The equation of state of the spinless t–V model on a chain with four-rings and four sites per cell

Spinless fermions move on an infinite one-dimensional lattice with sites A, B, C and D in each cell. Each cell's bonds, with the far end's cell offset in brackets, are of five types:
  α: A–B
  β: A–D, C–A(1)
  γ: B–C, D–B(1)
  δ: C–D
  ζ: A–A(1)
Coordination numbers are 5 for A, and 3 for B, C and D.

  H = Σ_bonds [−t T_ij + V n_i n_j],

with T_ij = c†_i c_j + h.c. and n_i = c†_i c_i. Here t = 1 and V = 6. Let e(n) be the ground-state energy per site at n fermions per site. What do bounds on it prove about the chemical potential, the charge gap at n = 3/4 and phase separation?

Bounds are rounded outwards (lower ones down, upper ones up), and the lines' intercepts down. Percentages come from the printed numbers.

Lower bounds come from Anderson's argument. In a symmetry-averaged state equivalent terms have equal means, so one cell of H − μ Σ n_i has the same mean as any cluster operator h with the same total coefficient for each type of term. That mean is at least the lowest level of h over all particle numbers. The equivalent sites are C ~ D. The coefficients are optimized on the sites A0 B0 C0 D0 A1 B1, and then on A0 B0 C0 D0 A1 B1 C1 D1 A2 B2 C2 D2 A3, in 3 s a point. Sites are named by position, so B1 is site B of cell 1. Upper bounds are from matrix-product states of bond dimension up to 56. The gap between the two is given relative to the energy that the upper bound gains over uncorrelated sites, filled at random.

At n = 3/4, with sites numbered from 1 as listed, the coefficients on six sites, at μ = 18.71, round to
  h = −(T_12 + T_56)/2 − 2(T_14 + T_35)/2 − 2(T_23 + T_46)/2 − T_34 − T_15 + 6(n_1 n_2 + n_5 n_6)/2 + 12(n_1 n_4 + n_3 n_5)/2 + 12(n_2 n_3 + n_4 n_6)/2 + 6 n_3 n_4 + 6 n_1 n_5 − 18.71(n_1 + n_5)/2 − 18.71(n_2 + n_6)/2 − 37.42(n_3 + n_4)/2.
With 0, 1, 2, … fermions the lowest levels are about 0.00, −19.92, −32.40, −38.41, −39.698, −39.698, −32.84. The proved minimum gives e ≥ [−39.6979 + 18.71 × 3]/4 ≥ 4.1080.

The table's other lower bounds, including all those on 13 sites, come from separate certificates that are not shown. Unless stated otherwise, what follows uses the better lower bound in each row. Each certificate holds at every density, as a line of slope μ below e(n).
n | lower bound, 6 sites | lower bound, 13 sites | upper bound | uncorrelated sites | gap | the better bound's line
1/8 | −0.4666 | −0.3943 | −0.3791 | 0.1641 | 2.8% | −0.1552 − 1.913n
1/4 | −0.5776 | −0.4786 | −0.4610 | 0.6563 | 1.6% | −0.5619 + 0.333n
3/8 | −0.4425 | −0.3265 | −0.2962 | 1.4766 | 1.7% | −0.8965 + 1.52n
1/2 | −0.1785 | −0.1174 | −0.1161 | 2.6250 | 0.047% | −5.2024 + 10.17n
7/12 | 1.1849 | 1.3014 | 1.3214 | 3.5729 | 0.89% | −8.7331 + 17.202n
5/8 | 1.8871 | 2.0184 | 2.0397 | 4.1016 | 1.0% | −8.7385 + 17.211n
3/4 | 4.1080 | 4.1757 | 4.1819 | 5.9063 | 0.36% | −8.9291 + 17.473n
5/6 | 5.6672 | 5.7651 | 5.7879 | 7.2917 | 1.5% | −11.0216 + 20.144n
7/8 | 6.4693 | 6.6451 | 6.6763 | 8.0391 | 2.3% | −16.8286 + 26.827n
Exactly, e(0) = 0 and e(1) = 10.5.

Since e is convex, its slopes on either side of n lie between those of any chords to a lower and a higher density. The best chords give:
  n = 1/8: μ ≥ (−0.3943 − 0)/0.125 ≥ −3.16 and μ ≤ (−0.4610 + 0.3943)/0.125 ≤ −0.53
  n = 1/4: μ ≥ (−0.4786 + 0.3791)/0.125 ≥ −0.80 and μ ≤ (−0.1161 + 0.4786)/0.25 ≤ 1.45
  n = 3/8: μ ≥ (−0.3265 + 0.4610)/0.125 ≥ 1.07 and μ ≤ (−0.1161 + 0.3265)/0.125 ≤ 1.69
  n = 1/2: μ ≥ (−0.1174 + 0.2962)/0.125 ≥ 1.43 and μ ≤ (4.1819 + 0.1174)/0.25 ≤ 17.20
  n = 7/12: μ ≥ (1.3014 + 0.1161)/(1/12) ≥ 17.01 and μ ≤ (4.1819 − 1.3014)/(1/6) ≤ 17.29
  n = 5/8: μ ≥ (2.0184 + 0.1161)/0.125 ≥ 17.07 and μ ≤ (4.1819 − 2.0184)/0.125 ≤ 17.31
  n = 3/4: μ ≥ (4.1757 + 0.1161)/0.25 ≥ 17.16 and μ ≤ (5.7879 − 4.1757)/(1/12) ≤ 19.35
  n = 5/6: μ ≥ (5.7651 − 4.1819)/(1/12) ≥ 18.99 and μ ≤ (6.6763 − 5.7651)/(1/24) ≤ 21.87
  n = 7/8: μ ≥ (6.6451 − 5.7879)/(1/24) ≥ 20.57 and μ ≤ (10.5 − 6.6451)/0.125 ≤ 30.84
The charge gap at n = 3/4, the jump of the slope, is at most 19.35 − 17.16 = 2.19. Chords cannot show that it is positive.

If two densities coexist, e is linear between them. That rules out these pairs, and any that enclose them:
  0 and 1/4: mixed with weights 1/2 and 1/2, they have energy at least −0.2393, but e(1/8) ≤ −0.3791;
  1/8 and 3/8: mixed with weights 1/2 and 1/2, they have energy at least −0.3604, but e(1/4) ≤ −0.4610;
  3/8 and 7/12: mixed with weights 2/5 and 3/5, they have energy at least 0.6502, but e(1/2) ≤ −0.1161;
  5/8 and 5/6: mixed with weights 2/5 and 3/5, they have energy at least 4.2664, but e(3/4) ≤ 4.1819;
  3/4 and 7/8: mixed with weights 1/3 and 2/3, they have energy at least 5.8219, but e(5/6) ≤ 5.7879;
  5/6 and 1: mixed with weights 3/4 and 1/4, they have energy at least 6.9488, but e(7/8) ≤ 6.6763.

At a given μ the density minimizes e − μn. A line a + sn and a trial value Φ of e − μn then require a + (s − μ)n ≤ Φ.
  At μ = 4 the state with n = 1/2 reaches −2.1161, so n ≥ (−2.1161 + 0.8965)/(1.52 − 4) ≥ 0.49 and n ≤ (−2.1161 + 5.2024)/(10.17 − 4) ≤ 0.51.
  At μ = 9.5 the state with n = 1/2 reaches −4.8661, so n ≥ (−4.8661 + 0.8965)/(1.52 − 9.5) ≥ 0.49 and n ≤ (−4.8661 + 5.2024)/(10.17 − 9.5) ≤ 0.51.
  At μ = 15.5 the state with n = 1/2 reaches −7.8661, so n ≥ (−7.8661 + 5.2024)/(10.17 − 15.5) ≥ 0.49 and n ≤ (−7.8661 + 8.7331)/(17.202 − 15.5) ≤ 0.51.
  At μ = 21 the state with n = 5/6 reaches −11.7121, so n ≥ (−11.7121 + 11.0216)/(20.144 − 21) ≥ 0.80 and n ≤ (−11.7121 + 16.8286)/(26.827 − 21) ≤ 0.88.